Temple's inequality for the quantum dimer model on a strip of six triangles

The bonds ⟨ij⟩ are 1–2, 1–3, 2–3, 2–4, 3–4, 3–5, 4–5, 4–6, 5–6, 5–7, 6–7, 6–8, 7–8. The states are the coverings of all sites by disjoint bonds. Each way of re-pairing two dimers has amplitude −t, and adds v to the energy of the covering that allows it. Enclose the lowest eigenvalue E₀ for
  (a) t = 1; v = −3
  (b) t = 1; v = 5
  (c) t = 3; v = −4

Bounds on energies and overlaps are rounded outwards (lower ones down, upper ones up). Percentages come from the rounded numbers as printed.

(a) No off-diagonal element is positive, so by Perron–Frobenius some ground state is nonnegative and has every symmetry. Up to the site permutation (1 8)(2 7)(3 6)(4 5), the amplitudes (with their weights) are ψ₁ on [1–2 3–4 5–6 7–8] (1), ψ₂ on [1–2 3–4 5–7 6–8] (2), ψ₃ on [1–2 3–5 4–6 7–8] (1), ψ₄ on [1–3 2–4 5–7 6–8] (1). The weight w counts the configurations that share an amplitude. H is symmetric for the squared norm Σ wψ², and ⟨H⟩ = Σ wψ(Hψ)/Σ wψ². On the amplitudes, H acts as
  (Hψ)₁ = −9ψ₁ − 2ψ₂ − ψ₃
  (Hψ)₂ = −ψ₁ − 6ψ₂ − ψ₄
  (Hψ)₃ = −ψ₁ − 3ψ₃
  (Hψ)₄ = −2ψ₂ − 6ψ₄

Delete row and column 1. What is left maps (2, 1, 3) to (−15, −3, −22), so none of its levels is below the smallest entry-by-entry ratio of the second vector to the first (Barta). By interlacing, the second level of these equations is at least β = −15/2. Then ⟨(H − E₀)(H − β)⟩ ≥ 0 gives E₀ ≥ ⟨H⟩ − σ²/(β − ⟨H⟩), for a state of variance σ² with ⟨H⟩ < β (Temple), while E₀ ≤ ⟨H⟩.

ψ = (4, 1, 1, 1) has Hψ = (−39, −11, −7, −8), and
  ⟨ψ|ψ⟩ = 16 + 2 + 1 + 1 = 20
  ⟨ψ|Hψ⟩ = −156 − 22 − 7 − 8 = −193
  ⟨Hψ|Hψ⟩ = 1521 + 242 + 49 + 64 = 1876
So ⟨H⟩ = −193/20 = −9.65 and σ² = 1876/20 − (193/20)² = 0.6775. In terms of the three sums, Temple's bound is (β⟨ψ|Hψ⟩ − ⟨Hψ|Hψ⟩)/(β⟨ψ|ψ⟩ − ⟨ψ|Hψ⟩), so E₀ ≥ [−(15/2)·(−193) − 1876]/[−(15/2)·20 + 193] = −857/86 ≥ −9.9652.

ψ = (13, 4, 2, 2) has Hψ = (−127, −39, −19, −20), and
  ⟨ψ|ψ⟩ = 169 + 32 + 4 + 4 = 209
  ⟨ψ|Hψ⟩ = −1651 − 312 − 38 − 40 = −2041
  ⟨Hψ|Hψ⟩ = 16129 + 3042 + 361 + 400 = 19932
So ⟨H⟩ = −2041/209 ≤ −9.7655 and σ² = 19932/209 − (2041/209)² ≈ 0.0024. Then E₀ ≥ [−(15/2)·(−2041) − 19932]/[−(15/2)·209 + 2041] = −9249/947 ≥ −9.7667. This state's squared overlap with the ground state is at least (β − ⟨H⟩)/(β − E₀) (Eckart), and so by the lower bound at least 0.999.

Hence −9.7667 ≤ E₀ ≤ −9.7655, a gap of 0.16% of the trial energy's depth below the best unsymmetrized configuration (at −9). Numerically (uncertified) E₀ ≈ −9.76604, so the lower bound has 55% of the slack.

(b) Now
  (Hψ)₁ = 15ψ₁ − 2ψ₂ − ψ₃
  (Hψ)₂ = −ψ₁ + 10ψ₂ − ψ₄
  (Hψ)₃ = −ψ₁ + 5ψ₃
  (Hψ)₄ = −2ψ₂ + 10ψ₄

Delete row and column 3. What is left maps (1, 3, 4) to (9, 25, 34), so β = 25/3.

ψ = (0, 0, 1, 0) has Hψ = (−1, 0, 5, 0), and
  ⟨ψ|ψ⟩ = 1
  ⟨ψ|Hψ⟩ = 5
  ⟨Hψ|Hψ⟩ = 1 + 25 = 26
So ⟨H⟩ = 5/1 = 5 and σ² = 26/1 − (5/1)² = 1. Then E₀ ≥ [(25/3)·5 − 26]/[25/3 − 5] = 47/10 = 4.7.

ψ = (1, 0, 10, 0) has Hψ = (5, −1, 49, 0), and
  ⟨ψ|ψ⟩ = 1 + 100 = 101
  ⟨ψ|Hψ⟩ = 5 + 490 = 495
  ⟨Hψ|Hψ⟩ = 25 + 2 + 2401 = 2428
So ⟨H⟩ = 495/101 ≤ 4.9010 and σ² = 2428/101 − (495/101)² ≈ 0.0199. Then E₀ ≥ [(25/3)·495 − 2428]/[(25/3)·101 − 495] = 5091/1040 ≥ 4.8951. This state's squared overlap with the ground state is at least 0.998.

Hence 4.8951 ≤ E₀ ≤ 4.9010, a gap of 6.0% of the trial energy's depth below the best unsymmetrized configuration (at 5). Numerically E₀ ≈ 4.89668, so the upper bound has 73% of the slack.

(c) Now
  (Hψ)₁ = −12ψ₁ − 6ψ₂ − 3ψ₃
  (Hψ)₂ = −3ψ₁ − 8ψ₂ − 3ψ₄
  (Hψ)₃ = −3ψ₁ − 4ψ₃
  (Hψ)₄ = −6ψ₂ − 8ψ₄

Delete row and column 1. What is left maps (2, 1, 3) to (−25, −4, −36), so β = −25/2.

ψ = (4, 2, 1, 2) has Hψ = (−63, −34, −16, −28), and
  ⟨ψ|ψ⟩ = 16 + 8 + 1 + 4 = 29
  ⟨ψ|Hψ⟩ = −252 − 136 − 16 − 56 = −460
  ⟨Hψ|Hψ⟩ = 3969 + 2312 + 256 + 784 = 7321
So ⟨H⟩ = −460/29 ≤ −15.8620 and σ² = 7321/29 − (460/29)² ≈ 0.8430. Then E₀ ≥ [−(25/2)·(−460) − 7321]/[−(25/2)·29 + 460] = −3142/195 ≥ −16.1129.

ψ = (15, 8, 4, 6) has Hψ = (−240, −127, −61, −96), and
  ⟨ψ|ψ⟩ = 225 + 128 + 16 + 36 = 405
  ⟨ψ|Hψ⟩ = −3600 − 2032 − 244 − 576 = −6452
  ⟨Hψ|Hψ⟩ = 57600 + 32258 + 3721 + 9216 = 102795
So ⟨H⟩ = −6452/405 ≤ −15.9308 and σ² = 102795/405 − (6452/405)² ≈ 0.0224. Then E₀ ≥ [−(25/2)·(−6452) − 102795]/[−(25/2)·405 + 6452] ≥ −15.9374. This state's squared overlap with the ground state is at least 0.998.

Hence −15.9374 ≤ E₀ ≤ −15.9308, a gap of 0.17% of the trial energy's depth below the best unsymmetrized configuration (at −12). Numerically E₀ ≈ −15.93254, so the lower bound has 74% of the slack.